# Finding the square that refutes an approximate density matrix: one C–C π bond and one Si–C σ bond of vinylsilane with its C2–Si bond stretched to 3.25 Å

Vinylsilane (C₂H₆Si, SMILES C=C[SiH3], with its heavy atoms numbered from the left), with its C2–Si bond stretched from 1.88 to 3.25 Å. Bond lengths in Å: C1–C2 1.32. We keep 4 electrons in 4 localized RHF/6-31G* orbitals, and freeze the other 28. Filled in the mean field: 1 = σ(C2–Si), 2 = π(C1–C2). Empty: 3 = π*(C1–C2), 4 = σ*(C2–Si).

H = Σ h_pq E_pq + ½ Σ (pq|rs) (E_pq E_rs − δ_qr E_ps), where E_pq = a†_p↑ a_q↑ + a†_p↓ a_q↓. It is defined by these rounded integrals, in units of 5 millihartree, with h_pq = h_qp and (pq|rs) = (qp|rs) = (rs|pq). Any others are zero.
h11 = −264, h22 = −281, h33 = −228, h44 = −214, h14 = −56, h23 = 26
(11|11) = 80, (11|22) = 59, (11|33) = 64, (11|44) = 73, (22|22) = 91, (22|33) = 93, (22|44) = 55, (33|33) = 100, (33|44) = 59, (44|44) = 73
(12|12) = 3, (13|13) = 4, (14|14) = 26, (23|23) = 27, (24|24) = 2, (34|34) = 2
(11|14) = 14, (11|23) = −15, (22|14) = 22, (22|23) = 1, (33|14) = 25, (33|23) = −1, (44|14) = 8, (44|23) = −13
(12|13) = −3, (12|24) = 2, (12|34) = −2, (13|24) = −2, (13|34) = 3, (14|23) = −9, (24|34) = −2

Proved bounds are rounded outwards. Means, estimates and other approximate numbers below are rounded one at a time, so a list of them can miss its exact total in the last digit, and one that shows as zero may just be small.

Several common approximations to the lowest energy E of 4 electrons aren't the energy of any state, so they can fall below E. When one does, its one- and two-electron density matrices must give a negative mean to some operator that is really nonnegative. The aim is to find a simple one, a square |A|² = A†A, since the same squares are what a rigorous lower bound would need.

## A trial state

H is small enough to diagonalize numerically, so we use the ground state and its energy to choose a short trial state, allowing up to six configurations and 20 determinants in all. For an upper bound, mix these configurations, where |↑20↓⟩ means a†_1↑ a†_2↑ a†_2↓ a†_4↓ acting on the vacuum, and so on:
φ1 = |2200⟩
φ2 = |0202⟩
φ3 = |2020⟩
φ4 = |↑↓↑↓⟩ − |↑↓↓↑⟩ − |↓↑↑↓⟩ + |↓↑↓↑⟩
φ5 = |↑20↓⟩ − |↓20↑⟩
φ6 = |0220⟩
The determinant |2200⟩ has the energy −2·264 − 2·281 + 80 + 91 + 4·59 − 2·3 = −689. By the Slater–Condon rules, the lower triangle of ⟨φi|H + 689|φj⟩ is
φ1: 0
φ2: 26, 79
φ3: 27, 0, 133
φ4: 22, 10, 10, 322
φ5: 0, −12, 0, −6, 124
φ6: 4, 2, 3, −4, 6, 180
Take ψ = 50 φ1 − 14 φ2 − 9 φ3 − 2 φ4 − φ5 − φ6. Then ⟨ψ|H + 689|ψ⟩ = −36985 and ⟨ψ|ψ⟩ = 2796, so E ≤ −689 − 36985/2796 ≤ −702.22.

## Three approximations

For each excited configuration φk, let v be its matrix element with φ1, d its diagonal element in the matrix above, and s = ⟨φk|φk⟩. Second-order (Epstein–Nesbet) perturbation theory gives it the amplitude −v/d and lowers the energy by v²/d. Treating the excitations as independent solves each 2 × 2 problem with φ1 exactly, which lowers the energy by √((d/2s)² + v²/s) − d/2s. The coupled electron pair approximation CEPA(0) keeps the couplings between the excitations, and solves Σ_l K_kl t_l = −v_k, with K the excited configurations' block of the matrix above. Each excitation then lowers the energy by −v t. We confine all three methods to these configurations, which we picked from the single and double excitations of φ1 in the ground state.

| configuration | v | d | s | second order | independent | CEPA(0) t | −v t |
| --- | --- | --- | --- | --- | --- | --- | --- |
| φ2 | 26 | 79 | 1 | 8.56 | 7.79 | −0.32713 | 8.51 |
| φ3 | 27 | 133 | 1 | 5.48 | 5.27 | −0.1987 | 5.36 |
| φ4 | 22 | 322 | 4 | 1.50 | 1.48 | −0.0528 | 1.16 |
| φ5 | 0 | 124 | 2 | 0.00 | 0.00 | −0.033 | 0.00 |
| φ6 | 4 | 180 | 1 | 0.09 | 0.09 | −0.015 | 0.06 |

The energies are about −704.63 from second-order perturbation theory, −703.63 from independent excitations and −704.09 from CEPA(0). Diagonalizing gives E ≈ −703.07 (computed, not proved), so all three are too low. Consider second-order perturbation theory.

## Its density matrices

For u = φ1 + t φk, and E₁ the energy of φ1, ⟨u|H − E₁|u⟩ is 2tv + t²d, which is −v²/d at t = −v/d. So the method's energy is Σ w ⟨u|H|u⟩ for these unnormalized vectors u and weights w, with the amplitudes rounded:
u1 = φ1 − 0.329 φ2, with w = 1
u2 = φ1 − 0.203 φ3, with w = 1
u3 = φ1 − 0.068 φ4, with w = 1
u4 = φ1 − 0.022 φ6, with w = 1
u5 = φ1, with w = −3.16843
The last weight makes Σ w ⟨u|u⟩ = 1. With these rounded amplitudes, taking the means of all one- and two-electron operators by the same rule gives the energy −704.63 and the occupations (1.764, 1.899, 0.102, 0.235), after rounding. Only φ1 has a negative weight. So a square can be negative only if it is smaller on the other vectors, taken together, than on φ1, for their lengths.

## The search

Let P_pp = a_p↓ a_p↑ and P_pq = a_q↓ a_p↑ + a_p↓ a_q↑ remove singlet pairs, let R_pq = (√2 a_q↑ a_p↑, a_q↓ a_p↑ + a_q↑ a_p↓, √2 a_q↓ a_p↓) remove a triplet pair, and let S_pq = ½ a_p† σ a_q, with σ the Pauli matrices. Write P12 for P_pq with p = 1 and q = 2, and so on, and sum a vector's square over its components. Squares of the P and R make up the D condition, those of their adjoints the Q condition, and those of the E and S the G condition. In each of the six types P, R, P†, R†, E and S, start from an operator A that annihilates φ1, and an operator B that takes φ1, or another configuration, to the same place as A takes an excited configuration. The mean of |A + cB|² is least at c = −⟨A†B⟩/⟨B†B⟩, where it is ⟨A†A⟩ − ⟨A†B⟩²/⟨B†B⟩. To find such pairs, compute these means for every A that annihilates φ1 and every B of its type that doesn't, apart from the E_pp and S_pp.

Of the 22 pairs with |⟨A†B⟩| > 0.02 and ⟨B†B⟩ > 0.1, the table has the eight with the largest ⟨A†B⟩²/⟨B†B⟩, taking at most two of each type.

| A | B | ⟨A†A⟩ | ⟨A†B⟩ | ⟨B†B⟩ | least mean |
| --- | --- | --- | --- | --- | --- |
| P33 | P22 | 0.0417 | −0.2030 | 0.9403 | −0.0021 |
| P44 | P11 | 0.1082 | −0.3290 | 0.8728 | −0.0158 |
| P11† | P44† | 0.1087 | −0.3290 | 0.8733 | −0.0152 |
| P22† | P33† | 0.0412 | −0.2030 | 0.9398 | −0.0026 |
| E14 | E41 | 0.2257 | −0.6580 | 1.7548 | −0.0210 |
| E23 | E32 | 0.0917 | −0.4060 | 1.8889 | 0.0044 |
| S14 | S41 | 0.169297 | 0.493500 | 1.316105 | −0.0158 |
| S23 | S32 | 0.0687 | 0.3045 | 1.4167 | 0.0033 |

An operator can take part in several excitations, and then it needs a partner for each. So in each type, take up to ten operators from the leading pairs, and try every set of two to four of them that has an A and a B and is connected by means above 0.02 in size. The best set is the one whose matrix of means ⟨X†Y⟩ has the lowest eigenvalue, after a penalty for each extra operator. Of the 44 sets tried, here is the best in each type, unless it has only two operators, with the lower triangle of its matrix of means.

For moving an electron:
E14: 0.2257
E23: 0.0000, 0.0917
E32: 0.1360, −0.4060, 1.8889
E41: −0.6580, 0.1360, 0.0000, 1.7548
Before rounding, its lowest eigenvalue is about −0.0872.

For moving an electron with a spin matrix:
S14: 0.1693
S23: 0.0000, 0.0687
S32: −0.1020, 0.3045, 1.4167
S41: 0.4935, −0.1020, 0.0000, 1.3161
Before rounding, its lowest eigenvalue is about −0.0654.

## A negative square

Among the best sets of each type, the most negative eigenvalue is about −0.0872, and comes from moving an electron. Rounding its eigenvector gives the square
|E14 − 0.9 E23 − 0.25 E32 + 0.42 E41|²
Its matrix elements ⟨u|·|u⟩ in u1, u2, u3, u4 and u5 are about 0.155092, 0.376397, 0.325932, 0.477800 and 0.477800. With their weights these add up to about −0.17865, and exact arithmetic confirms that the sum is negative. In ψ, which is a real state, the same square has the mean 0.05181.

## Result

So it is proved that no state, pure or mixed, has these density matrices: they break the G condition. The lowest eigenvalues of the whole D, Q and G matrices, in these operators, are about −0.0175, −0.0152 and −0.0872. Imposing all three conditions and minimizing gives a lower bound of about −703.65 (computed, not proved), which rules out the approximate energy too, by 0.98.

# The same method for two C–H σ bonds and one lone pair of trimethylamine with its C4–H13 bond stretched to 1.30 Å

Trimethylamine (C₃H₉N, SMILES CN(C)C, with its heavy atoms numbered from the left), with its C4–H13 bond stretched from 1.10 to 1.30 Å. Bond lengths in Å: C4–H12 1.09. We keep 6 electrons in 5 localized RHF/cc-pVDZ orbitals, and freeze the other 28. Filled in the mean field: 1 = σ(C4–H12), 2 = σ(C4–H13), 3 = sp(N). Empty: 4 = σ*(C4–H13), 5 = σ*(C4–H12). Only the repulsion integrals that round to at least 20 millihartree in size are kept, and the mean field of the others is included in h.

H = Σ h_pq E_pq + ½ Σ (pq|rs) (E_pq E_rs − δ_qr E_ps), where E_pq = a†_p↑ a_q↑ + a†_p↓ a_q↓. It is defined by these rounded integrals, in units of 10 millihartree, with h_pq = h_qp and (pq|rs) = (qp|rs) = (rs|pq). Any others are zero.
h11 = −267, h22 = −243, h33 = −221, h44 = −186, h55 = −178, h12 = −12, h13 = −2, h14 = −6, h15 = −23, h23 = 6, h24 = −27, h25 = −6, h34 = 2, h35 = 2, h45 = 1
(11|11) = 70, (11|22) = 38, (11|33) = 27, (11|44) = 41, (11|55) = 64, (22|22) = 62, (22|33) = 25, (22|44) = 58, (22|55) = 39, (33|33) = 70, (33|44) = 27, (33|55) = 27, (44|44) = 59, (44|55) = 41, (55|55) = 63
(12|12) = 2, (14|14) = 2, (15|15) = 15, (24|24) = 15, (25|25) = 2, (34|34) = 2, (45|45) = 2
(11|24) = 10, (11|25) = 3, (11|34) = −2, (22|12) = 2, (22|14) = 3, (22|15) = 8, (22|34) = −4, (33|15) = 3, (33|24) = 4, (33|34) = 7, (33|35) = −2, (33|45) = −2, (44|12) = 2, (44|14) = 2, (44|15) = 10, (44|34) = −4, (55|24) = 11, (55|25) = 2, (55|34) = −2
(12|14) = 2, (14|45) = 2, (15|24) = 4, (23|24) = −2, (25|45) = 2

Several common approximations to the lowest energy E of 6 electrons aren't the energy of any state, so they can fall below E.

## A trial state

H is small enough to diagonalize numerically, so we use the ground state and its energy to choose a short trial state, allowing up to six configurations and 20 determinants in all. For an upper bound, mix these configurations, where |22↑↓0⟩ means a†_1↑ a†_1↓ a†_2↑ a†_2↓ a†_3↑ a†_4↓ acting on the vacuum, and so on:
φ1 = |22200⟩
φ2 = |20220⟩
φ3 = |02202⟩
φ4 = |↑↑2↓↓⟩ − |↑↓2↑↓⟩ − |↓↑2↓↑⟩ + |↓↓2↑↑⟩
φ5 = |22↑↓0⟩ − |22↓↑0⟩
φ6 = |2↑2↓0⟩ − |2↓2↑0⟩
The determinant |22200⟩ has the energy −2·267 − 2·243 − 2·221 + 70 + 62 + 70 + 4·38 + 4·27 + 4·25 − 2·2 = −904. By the Slater–Condon rules, the lower triangle of ⟨φi|H + 904|φj⟩ is
φ1: 0
φ2: 15, 127
φ3: 15, 0, 175
φ4: 16, 16, 16, 700
φ5: −2, 4, 0, 0, 142
φ6: −2, −2, 0, 0, −12, 152
Take ψ = 100 φ1 − 11 φ2 − 8 φ3 − 2 φ4 + 2 φ5 + φ6. Then ⟨ψ|H + 904|ψ⟩ = −33477 and ⟨ψ|ψ⟩ = 10211, so E ≤ −904 − 33477/10211 ≤ −907.27.

## Three approximations

| configuration | v | d | s | second order | independent | CEPA(0) t | −v t |
| --- | --- | --- | --- | --- | --- | --- | --- |
| φ2 | 15 | 127 | 1 | 1.772 | 1.748 | −0.1162 | 1.743 |
| φ3 | 15 | 175 | 1 | 1.286 | 1.276 | −0.08404 | 1.261 |
| φ4 | 16 | 700 | 4 | 0.366 | 0.365 | −0.01828 | 0.292 |
| φ5 | −2 | 142 | 2 | 0.028 | 0.028 | 0.0185 | 0.037 |
| φ6 | −2 | 152 | 2 | 0.026 | 0.026 | 0.013 | 0.026 |

The energies are about −907.48 from second-order perturbation theory, −907.44 from independent excitations and −907.36 from CEPA(0). Diagonalizing gives E ≈ −907.40 (computed, not proved), so two of them are too low. Consider independent excitations.

## Its density matrices

For u = φ1 + t φk, and E₁ the energy of φ1, ⟨u|H − E₁|u⟩ is 2tv + t²d. Dividing by ⟨u|u⟩ and minimizing solves the 2 × 2 problem. So the method's energy is Σ w ⟨u|H|u⟩ for these unnormalized vectors u and weights w, with the amplitudes rounded:
u1 = φ1 − 0.117 φ2, with w = 1/1.013689
u2 = φ1 − 0.085 φ3, with w = 1/1.007225
u3 = φ1 − 0.023 φ4, with w = 1/1.002116
u4 = φ1 + 0.014 φ5, with w = 1/1.000392
u5 = φ1 + 0.013 φ6, with w = 1/1.000338
u6 = φ1, with w = −4
With these rounded amplitudes, taking the means of all one- and two-electron operators by the same rule gives the energy −907.44 and the occupations (1.984, 1.971, 2.000, 0.030, 0.016), after rounding. Only φ1 has a negative weight. So a square can be negative only if it is smaller on the other vectors, taken together, than on φ1, for their lengths.

## The search

Of the 43 pairs with |⟨A†B⟩| > 0.02 and ⟨B†B⟩ > 0.1, the table has the eight with the largest ⟨A†B⟩²/⟨B†B⟩, taking at most two of each type.

| A | B | ⟨A†A⟩ | ⟨A†B⟩ | ⟨B†B⟩ | least mean |
| --- | --- | --- | --- | --- | --- |
| P44 | P22 | 0.0135 | −0.1154 | 0.9840 | 0.0000 |
| P55 | P11 | 0.0072 | −0.0844 | 0.9907 | 0.0000 |
| P11† | P55† | 0.0072 | −0.0844 | 0.9907 | 0.0000 |
| P22† | P44† | 0.0135 | −0.1154 | 0.9837 | 0.0000 |
| E15 | E51 | 0.01857 | −0.16878 | 1.98565 | 0.0042 |
| E24 | E42 | 0.0319 | −0.2308 | 1.9726 | 0.0049 |
| S15 | S51 | 0.0108 | 0.1266 | 1.4861 | 0.0000 |
| S24 | S42 | 0.02026 | 0.17313 | 1.47578 | −0.0001 |

Of the 72 sets tried, here is the best in each type, unless it has only two operators, with the lower triangle of its matrix of means.

For removing a singlet pair:
P44: 0.0135
P24: 0.0000, 0.0053
P22: −0.1154, 0.0260, 0.9840
Before rounding, its lowest eigenvalue is about −0.0015.

For removing a triplet pair:
R14: 0.0864
R45: 0.0000, 0.0032
R12: 0.0780, 0.1377, 5.8654
Before rounding, its lowest eigenvalue is about −0.0001.

For adding a singlet pair:
P22†: 0.0135
P24†: 0.0000, 0.0049
P34†: 0.0000, 0.0000, 0.0008
P44†: −0.1154, −0.0260, −0.0280, 0.9837
Before rounding, its lowest eigenvalue is about −0.0042.

For adding a triplet pair:
R12†: 0.0032
R35†: 0.0000, 0.0012
R45†: 0.1377, −0.0840, 5.8642
Before rounding, its lowest eigenvalue is about −0.0020.

For moving an electron:
E15: 0.0186
E24: 0.0000, 0.0319
E42: −0.0918, −0.2308, 1.9726
E51: −0.1688, −0.0918, 0.0000, 1.9857
Before rounding, its lowest eigenvalue is about −0.0179.

For moving an electron with a spin matrix:
S24: 0.0203
S32: 0.0000, 0.0003
S42: 0.1731, −0.0210, 1.4758
Before rounding, its lowest eigenvalue is about −0.0025.

## A negative square

Among the best sets of each type, the most negative eigenvalue is about −0.0179, and comes from moving an electron. Rounding its eigenvector gives the square
|E15 + 0.98 E24 + 0.16 E42 + 0.13 E51|²
Its matrix elements ⟨u|·|u⟩ in u1, u2, u3, u4, u5 and u6 are about 0.038374, 0.055620, 0.040595, 0.085023, 0.085678 and 0.085000. With their weights these add up to about −0.03578, and exact arithmetic confirms that the sum is negative. In ψ, which is a real state, the same square has the mean 0.00243.

## Result

So it is proved that no state, pure or mixed, has these density matrices: they break the G condition. The lowest eigenvalues of the whole D, Q and G matrices, in these operators, are about −0.0016, −0.0042 and −0.0189. Imposing all three conditions and minimizing gives a lower bound of about −907.48 (computed, not proved), which is 0.04 below the approximate energy. So these squares rule out the method's density matrices, but this bound doesn't rule out its energy.

# The same method for two C–H σ bonds and one lone pair of trimethylamine with its C4–H13 bond stretched to 1.90 Å

Trimethylamine (C₃H₉N, SMILES CN(C)C, with its heavy atoms numbered from the left), with its C4–H13 bond stretched from 1.10 to 1.90 Å. Bond lengths in Å: C4–H12 1.09. We keep 6 electrons in 5 localized RHF/cc-pVDZ orbitals, and freeze the other 28. Filled in the mean field: 1 = σ(C4–H12), 2 = σ(C4–H13), 3 = sp(N). Empty: 4 = σ*(C4–H13), 5 = σ*(C4–H12). Only the repulsion integrals that round to at least 20 millihartree in size are kept, and the mean field of the others is included in h.

H = Σ h_pq E_pq + ½ Σ (pq|rs) (E_pq E_rs − δ_qr E_ps), where E_pq = a†_p↑ a_q↑ + a†_p↓ a_q↓. It is defined by these rounded integrals, in units of 10 millihartree, with h_pq = h_qp and (pq|rs) = (qp|rs) = (rs|pq). Any others are zero.
h11 = −262, h22 = −197, h33 = −220, h44 = −187, h55 = −171, h12 = −6, h13 = −2, h14 = −4, h15 = −18, h23 = 13, h24 = −30, h25 = −4, h34 = 2, h45 = −2
(11|11) = 71, (11|22) = 32, (11|33) = 28, (11|44) = 39, (11|55) = 64, (22|22) = 47, (22|33) = 23, (22|44) = 45, (22|55) = 32, (33|33) = 68, (33|44) = 29, (33|55) = 27, (44|44) = 50, (44|55) = 39, (55|55) = 63
(14|14) = 2, (15|15) = 15, (24|24) = 15, (34|34) = 4, (45|45) = 2
(11|23) = −3, (11|24) = 12, (11|25) = 3, (11|34) = −3, (22|12) = 2, (22|14) = 2, (22|15) = 6, (22|24) = −3, (22|34) = −5, (33|15) = 3, (33|24) = 6, (33|34) = 11, (33|45) = −2, (44|12) = 2, (44|14) = 2, (44|15) = 9, (44|24) = 3, (44|34) = −4, (55|23) = −3, (55|24) = 11, (55|25) = 2, (55|34) = −3
(12|14) = 2, (12|15) = 2, (14|45) = 2, (15|24) = 4, (23|24) = −3

Several common approximations to the lowest energy E of 6 electrons aren't the energy of any state, so they can fall below E.

## A trial state

H is small enough to diagonalize numerically, so we use the ground state and its energy to choose a short trial state, allowing up to six configurations and 20 determinants in all. For an upper bound, mix these configurations, where |2↑↓20⟩ means a†_1↑ a†_1↓ a†_2↑ a†_3↓ a†_4↑ a†_4↓ acting on the vacuum, and so on:
φ1 = |22200⟩
φ2 = |20220⟩
φ3 = |02202⟩
φ4 = |↑↑2↓↓⟩ − |↑↓2↑↓⟩ − |↓↑2↓↑⟩ + |↓↓2↑↑⟩
φ5 = |22020⟩
φ6 = |2↑↓20⟩ − |2↓↑20⟩
The determinant |22200⟩ has the energy −2·262 − 2·197 − 2·220 + 71 + 47 + 68 + 4·32 + 4·28 + 4·23 = −840. By the Slater–Condon rules, the lower triangle of ⟨φi|H + 840|φj⟩ is
φ1: 0
φ2: 15, 63
φ3: 15, 0, 170
φ4: 16, 16, 16, 560
φ5: 4, 0, 0, 0, 146
φ6: 0, 14, 0, 0, 14, 140
Take ψ = 100 φ1 − 22 φ2 − 8 φ3 − 2 φ4 − 3 φ5 + 2 φ6. Then ⟨ψ|H + 840|ψ⟩ = −52794 and ⟨ψ|ψ⟩ = 10581, so E ≤ −840 − 52794/10581 ≤ −844.98.

## Three approximations

| configuration | v | d | s | second order | independent | CEPA(0) t | −v t |
| --- | --- | --- | --- | --- | --- | --- | --- |
| φ2 | 15 | 63 | 1 | 3.571 | 3.389 | −0.2392 | 3.588 |
| φ3 | 15 | 170 | 1 | 1.324 | 1.313 | −0.0864 | 1.296 |
| φ4 | 16 | 560 | 4 | 0.457 | 0.456 | −0.01927 | 0.308 |
| φ5 | 4 | 146 | 1 | 0.110 | 0.110 | −0.030 | 0.120 |
| φ6 | 0 | 140 | 2 | 0.000 | 0.000 | 0.027 | 0.000 |

The energies are about −845.46 from second-order perturbation theory, −845.27 from independent excitations and −845.31 from CEPA(0). Diagonalizing gives E ≈ −845.20 (computed, not proved), so all three are too low. Consider CEPA(0).

## Its density matrices

The linear equations make ⟨u|H − E₁|u⟩ stationary, for u = φ1 + Σ t φ and E₁ the energy of φ1, and its value is then Σ v t. So the method's energy is Σ w ⟨u|H|u⟩ for these unnormalized vectors u and weights w, with the amplitudes rounded:
u1 = φ1 − 0.239 φ2 − 0.086 φ3 − 0.019 φ4 − 0.03 φ5 + 0.027 φ6, with w = 1
u2 = φ1, with w = −0.068319
With these rounded amplitudes, taking the means of all one- and two-electron operators by the same rule gives the energy −845.31 and the occupations (1.984, 1.883, 1.997, 0.120, 0.016), after rounding. Only φ1 has a negative weight. So a square can be negative only if it is smaller on u1 than on φ1, for their lengths.

## The search

Of the 28 pairs with |⟨A†B⟩| > 0.02 and ⟨B†B⟩ > 0.1, the table has the eight with the largest ⟨A†B⟩²/⟨B†B⟩, taking at most two of each type.

| A | B | ⟨A†A⟩ | ⟨A†B⟩ | ⟨B†B⟩ | least mean |
| --- | --- | --- | --- | --- | --- |
| P44 | P22 | 0.0595 | −0.2390 | 0.9400 | −0.0013 |
| P55 | P11 | 0.0074 | −0.0860 | 0.9912 | −0.0001 |
| P11† | P55† | 0.0074 | −0.0860 | 0.9912 | −0.0001 |
| P22† | P44† | 0.0571 | −0.2390 | 0.9391 | −0.0037 |
| E15 | E51 | 0.0177 | −0.1720 | 1.9852 | 0.0028 |
| E24 | E42 | 0.1186 | −0.4780 | 1.8810 | −0.0029 |
| S15 | S51 | 0.0111 | 0.1290 | 1.4867 | −0.0001 |
| S24 | S42 | 0.08677 | 0.35850 | 1.40862 | −0.0045 |

Of the 65 sets tried, here is the best in each type, unless it has only two operators, with the lower triangle of its matrix of means.

For removing a singlet pair:
P44: 0.0595
P22: −0.2390, 0.9400
P33: −0.0300, 0.0072, 0.9976
P23: −0.0540, −0.0016, −0.0129, 1.8825
Before rounding, its lowest eigenvalue is about −0.0035.

For moving an electron:
E24: 0.1186
E42: −0.4780, 1.8810
E43: −0.0540, 0.0000, 1.8796
E51: −0.0760, 0.0247, 0.0021, 1.9852
Before rounding, its lowest eigenvalue is about −0.0064.

## A negative square

Among the best sets of each type, the most negative eigenvalue is about −0.0064, and comes from moving an electron. Rounding its eigenvector gives the square
|E24 + 0.25 E42 + 0.03 E43 + 0.03 E51|²
Its matrix elements ⟨u|·|u⟩ in u1 and u2 are about 0.001991 and 0.128600. With their weights these add up to about −0.00679, and exact arithmetic confirms that the sum is negative. In ψ, which is a real state, the same square has the mean 0.00347.

## Result

So it is proved that no state, pure or mixed, has these density matrices: they break the G condition. The lowest eigenvalues of the whole D, Q and G matrices, in these operators, are about −0.0035, −0.0037 and −0.0066. Imposing all three conditions and minimizing gives a lower bound of about −845.29 (computed, not proved), which rules out the approximate energy too, by 0.02.

# The same method for 6 electrons in 5 orbitals of trimethylamine with its C4–H13 bond stretched to 2.80 Å

Trimethylamine (C₃H₉N, SMILES CN(C)C, with its heavy atoms numbered from the left), with its C4–H13 bond stretched from 1.10 to 2.80 Å. Bond lengths in Å: N–C4 1.45; C4–H12 1.09. We keep 6 electrons in 5 localized RHF/cc-pVDZ orbitals, and freeze the other 28. Filled in the mean field: 1 = σ(C4–H12), 2 = σ(C4–H13), 3 = sp(N). Empty: 4 = σ*(N–C4–H13), 5 = σ*(C4–H12). Only the repulsion integrals that round to at least 20 millihartree in size are kept, and the mean field of the others is included in h.

H = Σ h_pq E_pq + ½ Σ (pq|rs) (E_pq E_rs − δ_qr E_ps), where E_pq = a†_p↑ a_q↑ + a†_p↓ a_q↓. It is defined by these rounded integrals, in units of 10 millihartree, with h_pq = h_qp and (pq|rs) = (qp|rs) = (rs|pq). Any others are zero.
h11 = −255, h22 = −158, h33 = −222, h44 = −181, h55 = −163, h12 = 1, h13 = −3, h15 = −15, h23 = 15, h24 = −32, h25 = −6, h45 = −4
(11|11) = 71, (11|22) = 26, (11|33) = 29, (11|44) = 39, (11|55) = 64, (22|22) = 39, (22|33) = 20, (22|44) = 34, (22|55) = 25, (33|33) = 66, (33|44) = 33, (33|55) = 28, (44|44) = 44, (44|55) = 38, (55|55) = 63
(14|14) = 3, (15|15) = 15, (24|24) = 13, (34|34) = 7, (45|45) = 2
(11|12) = −2, (11|23) = −4, (11|24) = 12, (11|25) = 3, (11|34) = −4, (22|15) = 4, (22|24) = −6, (22|34) = −4, (33|15) = 4, (33|24) = 7, (33|34) = 13, (33|45) = −2, (44|15) = 9, (44|23) = −3, (44|24) = 6, (44|34) = −3, (55|12) = −2, (55|23) = −4, (55|24) = 12, (55|25) = 3, (55|34) = −4
(12|14) = 2, (14|45) = 2, (15|24) = 4, (15|34) = −2, (23|24) = −4

Several common approximations to the lowest energy E of 6 electrons aren't the energy of any state, so they can fall below E.

## A trial state

H is small enough to diagonalize numerically, so we use the ground state and its energy to choose a short trial state, allowing up to six configurations and 20 determinants in all. For an upper bound, mix these configurations, where |2↑2↓0⟩ means a†_1↑ a†_1↓ a†_2↑ a†_3↑ a†_3↓ a†_4↓ acting on the vacuum, and so on:
φ1 = |22200⟩
φ2 = |20220⟩
φ3 = |2↑2↓0⟩ − |2↓2↑0⟩
φ4 = |02202⟩
φ5 = |22020⟩
φ6 = |↑↑2↓↓⟩ − |↑↓2↑↓⟩ − |↓↑2↓↑⟩ + |↓↓2↑↑⟩
The determinant |22200⟩ has the energy −2·255 − 2·158 − 2·222 + 71 + 39 + 66 + 4·26 + 4·29 + 4·20 = −794. By the Slater–Condon rules, the lower triangle of ⟨φi|H + 794|φj⟩ is
φ1: 0
φ2: 13, 43
φ3: −4, 20, 54
φ4: 15, 0, 0, 168
φ5: 7, 0, 0, 0, 124
φ6: 16, 16, 20, 16, 0, 494
Take ψ = 200 φ1 − 64 φ2 + 32 φ3 − 17 φ4 − 11 φ5 − 5 φ6. Then ⟨ψ|H + 794|ψ⟩ = −316830 and ⟨ψ|ψ⟩ = 46654, so E ≤ −794 − 316830/46654 ≤ −800.79.

## Three approximations

| configuration | v | d | s | second order | independent | CEPA(0) t | −v t |
| --- | --- | --- | --- | --- | --- | --- | --- |
| φ2 | 13 | 43 | 1 | 3.930 | 3.625 | −0.4006 | 5.208 |
| φ3 | −4 | 54 | 2 | 0.296 | 0.293 | 0.232 | 0.928 |
| φ4 | 15 | 168 | 1 | 1.339 | 1.329 | −0.0868 | 1.302 |
| φ5 | 7 | 124 | 1 | 0.395 | 0.394 | −0.05645 | 0.395 |
| φ6 | 16 | 494 | 4 | 0.518 | 0.516 | −0.026 | 0.416 |

The energies are about −800.48 from second-order perturbation theory, −800.16 from independent excitations and −802.25 from CEPA(0). Diagonalizing gives E ≈ −801.57 (computed, not proved), so one of them is too low. Consider CEPA(0).

## Its density matrices

The linear equations make ⟨u|H − E₁|u⟩ stationary, for u = φ1 + Σ t φ and E₁ the energy of φ1, and its value is then Σ v t. So the method's energy is Σ w ⟨u|H|u⟩ for these unnormalized vectors u and weights w, with the amplitudes rounded:
u1 = φ1 − 0.401 φ2 + 0.232 φ3 − 0.087 φ4 − 0.056 φ5 − 0.026 φ6, with w = 1
u2 = φ1, with w = −0.281858
With these rounded amplitudes, taking the means of all one- and two-electron operators by the same rule gives the energy −802.25 and the occupations (1.982, 1.568, 1.994, 0.438, 0.018), after rounding. Only φ1 has a negative weight. So a square can be negative only if it is smaller on u1 than on φ1, for their lengths.

## The search

Of the 45 pairs with |⟨A†B⟩| > 0.02 and ⟨B†B⟩ > 0.1, the table has the eight with the largest ⟨A†B⟩²/⟨B†B⟩, taking at most two of each type.

| A | B | ⟨A†A⟩ | ⟨A†B⟩ | ⟨B†B⟩ | least mean |
| --- | --- | --- | --- | --- | --- |
| P24 | P22 | 0.2270 | 0.4640 | 0.7288 | −0.0684 |
| P44 | P22 | 0.1639 | −0.4010 | 0.7288 | −0.0567 |
| R14 | R12 | 1.31062 | 0.83381 | 4.65467 | 1.1613 |
| P22† | P44† | 0.1608 | −0.4010 | 0.7257 | −0.0608 |
| P24† | P44† | 0.2207 | −0.4640 | 0.7257 | −0.0760 |
| R25† | R45† | 1.2918 | −0.8338 | 4.6359 | 1.1418 |
| E24 | E42 | 0.5423 | −0.8020 | 1.6721 | 0.1576 |
| S24 | S42 | 0.2412 | 0.6015 | 1.0886 | −0.0912 |

Of the 58 sets tried, here is the best in each type, unless it has only two operators, with the lower triangle of its matrix of means.

For removing a singlet pair:
P44: 0.1639
P24: −0.1861, 0.2270
P22: −0.4010, 0.4640, 0.7288
Before rounding, its lowest eigenvalue is about −0.0807.

For adding a singlet pair:
P22†: 0.1608
P24†: 0.1861, 0.2207
P44†: −0.4010, −0.4640, 0.7257
Before rounding, its lowest eigenvalue is about −0.0849.

For moving an electron:
E15: 0.0205
E24: 0.0508, 0.5423
E42: −0.1040, −0.8020, 1.6721
E51: −0.1740, −0.1040, 0.0508, 1.9849
Before rounding, its lowest eigenvalue is about −0.0009.

## A negative square

Among the best sets of each type, the most negative eigenvalue is about −0.0849, and comes from adding a singlet pair. Rounding its eigenvector gives the square
|0.89 P22† + 0.97 P24† + P44†|²
Its matrix elements ⟨u|·|u⟩ in u1 and u2 are about 0.04992 and 1.00000. With their weights these add up to about −0.23194, and exact arithmetic confirms that the sum is negative. In ψ, which is a real state, the same square has the mean 0.15072.

## Result

So it is proved that no state, pure or mixed, has these density matrices: they break the Q condition. The lowest eigenvalues of the whole D, Q and G matrices, in these operators, are about −0.0816, −0.0854 and −0.1450. Imposing all three conditions and minimizing gives a lower bound of about −801.72 (computed, not proved), which rules out the approximate energy too, by 0.53.